Completing the square for a sech-type well in three-dimensional hyperbolic space

(a) A particle in three-dimensional hyperbolic space of curvature −1 has H = −∇² + V with V = −12 sech²r + sech⁴r (ħ²/2m = 1), where r is the distance from a fixed point. E₀ is its lowest energy. Bound E₀ from below by factorizing H, and from above by a trial state.
(b) As in (a), with V = −12 sech²r + 6 sech⁴r.
(c) As in (a), with V = −12 sech²r + 10 sech⁴r.

Bounds are rounded outwards (lower ones down, upper ones up). Gaps, and the percentages by which bounds miss, come from the rounded numbers as printed.

(a) The ground state has no node, so work among radial states. Here ∇²ψ = ψ″ + 2ψ′ coth r, with weight sinh²r. Put y = sech²r ∈ (0, 1], so that y′ = −2y tanh r, tanh²r = 1 − y and V = y² − 12y.

For real W(r), integrating ‖ψ′ + Wψ‖² by parts gives H = A†A + U, with A = d/dr + W and U = V + div W − W², where div W = W′ + 2W coth r. As A†A ≥ 0, E₀ ≥ inf U, and a number lies under U if the difference can be written with no negative term.

With W = a tanh r, U = 2a − a² + (a² + a − 12)y + y², and inf U is largest near a = 2.84. For W = (17/6) tanh r,
  div W = 17/3 + 17y/6 and W² = 289/36 − 289y/36
  U = −85/36 − 41y/36 + y²
  U + 43/16 = 47/144 − 41y/36 + y² = (y − 41/72)² + 11/5184 ≥ 0
so E₀ ≥ −43/16 = −2.6875.

Upper bound. The mean energy of any trial state is at least E₀. The state ψ = (sech r)^a has ⟨yⁿ⁺¹⟩/⟨yⁿ⟩ = 2(a + n − 1)/(2a + 2n + 1), and kinetic energy 3a²/(2a + 1). So ⟨H⟩ = 3a²/(2a + 1) − 24(a − 1)/(2a + 1) + 4a(a − 1)/((2a + 1)(2a + 3)), which has a minimum near a = 2.86, and a = 17/6 gives E₀ ≤ 289/80 − 33/5 + 187/520 = −2733/1040 < −2.62788.

So −2.68750 ≤ E₀ ≤ −2.62788, a gap of 1.6% of the binding energy (3.63 below the continuum at 1). Numerically (uncertified) E₀ ≈ −2.628399. On the same scale the lower bound misses it by 1.6%, and the upper by 0.014%. In the numerical state, ⟨A†A⟩ makes up 1% of E₀ + 43/16 and ⟨U + 43/16⟩ the other 99%.

(b) Put y = sech²r ∈ (0, 1], so that y′ = −2y tanh r, tanh²r = 1 − y and V = 6y² − 12y.

With W = a tanh r, U = 2a − a² + (a² + a − 12)y + 6y², and inf U is largest near a = 2.15. For W = 2 tanh r,
  div W = 4 + 2y and W² = 4 − 4y
  U = 6y² − 6y
  U + 3/2 = 3/2 − 6y + 6y² = 6(y − 1/2)² ≥ 0
so E₀ ≥ −3/2 = −1.5.

Upper bound. The state ψ = (sech r)^a has ⟨yⁿ⁺¹⟩/⟨yⁿ⟩ = 2(a + n − 1)/(2a + 2n + 1), and kinetic energy 3a²/(2a + 1). So ⟨H⟩ = 3a²/(2a + 1) − 24(a − 1)/(2a + 1) + 24a(a − 1)/((2a + 1)(2a + 3)), which has a minimum near a = 2.20, and a = 9/4 gives E₀ ≤ 243/88 − 60/11 + 18/11 = −93/88 < −1.056.

A more flexible state does better. Take ψ = (1 − y/3)φ with φ = (sech r)^(5/2), so that ψ′/φ = (3y/2 − 5/2) tanh r. Averaging over the normalized φ², ⟨yⁿ⁺¹⟩/⟨yⁿ⟩ = (2n + 3)/(2(n + 3)), so ⟨y⟩ = 1/2, ⟨y²⟩ = 5/16, ⟨y³⟩ = 7/32 and ⟨y⁴⟩ = 21/128. Then
  norm = ⟨1 − 2y/3 + y²/9⟩ = 1 − 1/3 + 5/144 = 101/144
  kinetic = ⟨25/4 − 55y/4 + 39y²/4 − 9y³/4⟩ = 25/4 − 55/8 + 195/64 − 63/128 = 247/128
  potential = ⟨−12y + 14y² − 16y³/3 + 2y⁴/3⟩ = −6 + 35/8 − 7/6 + 7/64 = −515/192
and E₀ ≤ (247/128 − 515/192)/(101/144) = −867/808 < −1.073.

So −1.500 ≤ E₀ ≤ −1.073, a gap of 21% of the binding energy (2.07 below the continuum at 1). Numerically (uncertified) E₀ ≈ −1.0748. On the same scale the lower bound misses it by 21%, and the upper bounds −1.056 and −1.073 by 0.91% and 0.087%. In the numerical state, ⟨A†A⟩ makes up 8% of E₀ + 3/2 and ⟨U + 3/2⟩ the other 92%.

(c) Put y = sech²r ∈ (0, 1], so that y′ = −2y tanh r, tanh²r = 1 − y and V = 10y² − 12y.

With W = a tanh r, U = 2a − a² + (a² + a − 12)y + 10y², and inf U is largest near a = 1.80. For W = 2 tanh r,
  div W = 4 + 2y and W² = 4 − 4y
  U = 10y² − 6y
  U + 9/10 = 9/10 − 6y + 10y² = 10(y − 3/10)² ≥ 0
so E₀ ≥ −9/10 = −0.9.

With W = (a + by) tanh r, U = 2a − a² + (a² − 2ab + a − 12)y + (2ab − b² + 3b + 10)y² + b²y³, and inf U is largest near a = 2.12 and b = −1.38. For W = (53/25 − 69y/50) tanh r,
  div W = 106/25 + 53y/25 − 207y²/50 and W² = 2809/625 − 6466y/625 + 19389y²/2500 − 4761y³/2500
  U = −159/625 + 291y/625 − 4739y²/2500 + 4761y³/2500
  U + 13/50 = (y − 1/2)²(11/1250 + 4761y/2500) + (17/5000 − 17y/10000) ≥ 0
so E₀ ≥ −13/50 = −0.26.

Upper bound. The state ψ = (sech r)^a has ⟨yⁿ⁺¹⟩/⟨yⁿ⟩ = 2(a + n − 1)/(2a + 2n + 1), and kinetic energy 3a²/(2a + 1). So ⟨H⟩ = 3a²/(2a + 1) − 24(a − 1)/(2a + 1) + 40a(a − 1)/((2a + 1)(2a + 3)), which has a minimum near a = 1.78, and a = 5/3 gives E₀ ≤ 25/13 − 48/13 + 400/247 = −37/247 < −0.149.

So −0.260 ≤ E₀ ≤ −0.149, a gap of 9.1% of the binding energy (1.22 below the continuum at 1). Numerically (uncertified) E₀ ≈ −0.2213. On the same scale the lower bounds −0.900 and −0.260 miss it by 56% and 3.2%, and the upper by 5.9%. In the numerical state, and for the last W, ⟨A†A⟩ makes up 1% of E₀ + 13/50 and ⟨U + 13/50⟩ the other 99%.